Exact dimer ground states of a spin-½ chain with two dimers per cell

Each cell n ∈ ℤ has spins aₙ, bₙ, cₙ and dₙ of length ½ (ħ = 1), in that order. With Tₙ = aₙ + bₙ and Uₙ = cₙ + dₙ,

H = D + λV, D = Σₙ [0.5 Tₙ² + 0.5 Uₙ²], V = Σₙ [dₙ·Tₙ₊₁ + 2 dₙ·Tₙ − aₙ·Uₙ].

Singlets on these dimers have energy 0. Bracket the range −λ₋ ≤ λ ≤ λ₊ in which no state is lower.

Bounds are rounded outwards (lower ones down, upper ones up), but values after ≈ are rounded to the nearest. Percentages come from the printed bounds.

If C is a spin, or a sum of spins, outside a dimer of total spin T, and has length at most ℓ, then −r T²/2 ≤ C·T ≤ ℓ T²/2, with r = 1 for ℓ = ½ and ℓ + 1 otherwise, the triplet being the worst case. H ≥ 0 as long as each dimer's term in D pays for its terms in λV.

For λ > 0, the terms of V, grouped by dimer, obey (dₙ₋₁ + dₙ)·Tₙ + dₙ·Tₙ ≥ −(2 + 1) Tₙ²/2 and −aₙ·Uₙ ≥ −(1/2) Uₙ²/2, so λ₊ ≥ 1/3. H is also the sum of the translates of

0.5 T₂² + 0.5 U₂² + λ[d₁·T₂ + 2 d₂·T₂ − a₂·U₂],

which on d₁…d₂ first turns negative at |λ| = 0.5343 for total spin ½ and 0.9304 for 3/2 (and no sooner for any other), so λ₊ ≥ 0.534.

Any state with ⟨λV⟩ < 0 wins once |λ| > ⟨D⟩/|⟨V⟩|. Trial states that gained little or nothing are left out. As a product state that repeats every two cells, couple a₁ with b₁ to a singlet, so that ⟨a₁·b₁⟩ = −3/4; couple c₁ + a₂ (spin 1) with d₁ to total spin ½, pointing up, so that, for example, ⟨c₁·d₁⟩ = −1/2, ⟨cᶻ₁⟩ = 1/3 and ⟨dᶻ₁⟩ = −1/6; likewise b₂ + c₂ with d₂, pointing up. Per cell this has ⟨D⟩ = 49/72 and ⟨V⟩ = −31/36, so λ₊ ≤ 49/62 ≈ 0.7903. The best state of a finite run, with singlets elsewhere, gives λ₊ ≤ 0.6920 on c₁…d₂ (total spin 1), 0.6765 on a₁…d₂ (1), 0.6730 on c₁…d₃ (1) and 0.6724 on a₁…d₃ (1). Sharing each term among its copies in a cluster, equally or optimally, gives these lower bounds on λ₊:

best cluster tried of each length | equal shares | optimized | short of 0.6724 by | time
d₁…d₂ | 0.534 | 0.534 | 21% | 0.02 s
a₁…b₂ | 0.524 | 0.648 | 3.6% | 0.03 s
a₁…c₂ | 0.524 | 0.648 | 3.6% | 0.03 s
a₁…d₂ | 0.523 | 0.650 | 3.3% | 0.05 s
d₁…d₃ | 0.534 | 0.650 | 3.3% | 0.1 s
a₁…b₃ | 0.532 | 0.661 | 1.7% | 0.2 s
a₁…c₃ | 0.532 | 0.661 | 1.7% | 0.7 s
a₁…d₃ | 0.592 | 0.661 | 1.7% | 4 s

So 0.661 ≤ λ₊ ≤ 0.6724. The lower bound comes from the row a₁…b₃, and the upper from the finite run a₁…d₃, by separate certificates that are not printed.

For λ < 0, the terms of −V, grouped by dimer, obey −(dₙ₋₁ + dₙ)·Tₙ − dₙ·Tₙ ≥ −(1 + 1/2) Tₙ²/2 and aₙ·Uₙ ≥ −Uₙ²/2, so λ₋ ≥ 2/3. H is also the sum of the translates of

0.5 T₂² + 0.5 U₂² + λ[d₁·T₂ + 2 d₂·T₂ − a₂·U₂],

which on d₁…d₂ first turns negative at |λ| = 1.5982 for total spin ½, 0.7537 for 3/2 and 2.0000 for 5/2, so λ₋ ≥ 0.753.

As a product state that repeats every cell, couple a₁ + d₁ (spin 1) with c₁ to total spin ½, pointing up, so that, for example, ⟨a₁·c₁⟩ = −1/2, ⟨aᶻ₁⟩ = 1/3 and ⟨cᶻ₁⟩ = −1/6; point b₁ up. Per cell this has ⟨D⟩ = 7/6 and ⟨V⟩ = 49/36, so λ₋ ≤ 6/7 ≈ 0.8571. Finite runs give λ₋ ≤ 0.8527 on a₁…d₂ (total spin 1), 0.8227 on c₁…d₃ (2) and 0.8175 on a₁…d₃ (2). Matrix-product states of bond dimension χ give λ₋ ≤ 1.3161/1.6810 ≤ 0.783 (χ = 4) and 1.2904/1.6526 ≤ 0.7809 (χ = 8). Clusters give these lower bounds on λ₋:

best cluster tried of each length | equal shares | optimized | short of 0.7809 by | time
d₁…d₂ | 0.753 | 0.753 | 3.6% | 0.02 s
a₁…b₂ | 0.635 | 0.764 | 2.2% | 0.03 s
d₁…b₃ | 0.532 | 0.765 | 2.0% | 0.03 s
a₁…d₂ | 0.692 | 0.7734 | 0.96% | 0.05 s
d₁…d₃ | 0.753 | 0.7737 | 0.92% | 0.1 s
a₁…b₃ | 0.655 | 0.7746 | 0.81% | 0.3 s
d₁…b₄ | 0.616 | 0.7747 | 0.79% | 0.7 s
a₁…d₃ | 0.732 | 0.7776 | 0.42% | 5 s

So 0.7776 ≤ λ₋ ≤ 0.7809. The lower bound comes from the row a₁…d₃, and the upper from the state with χ = 8, by separate certificates that are not printed.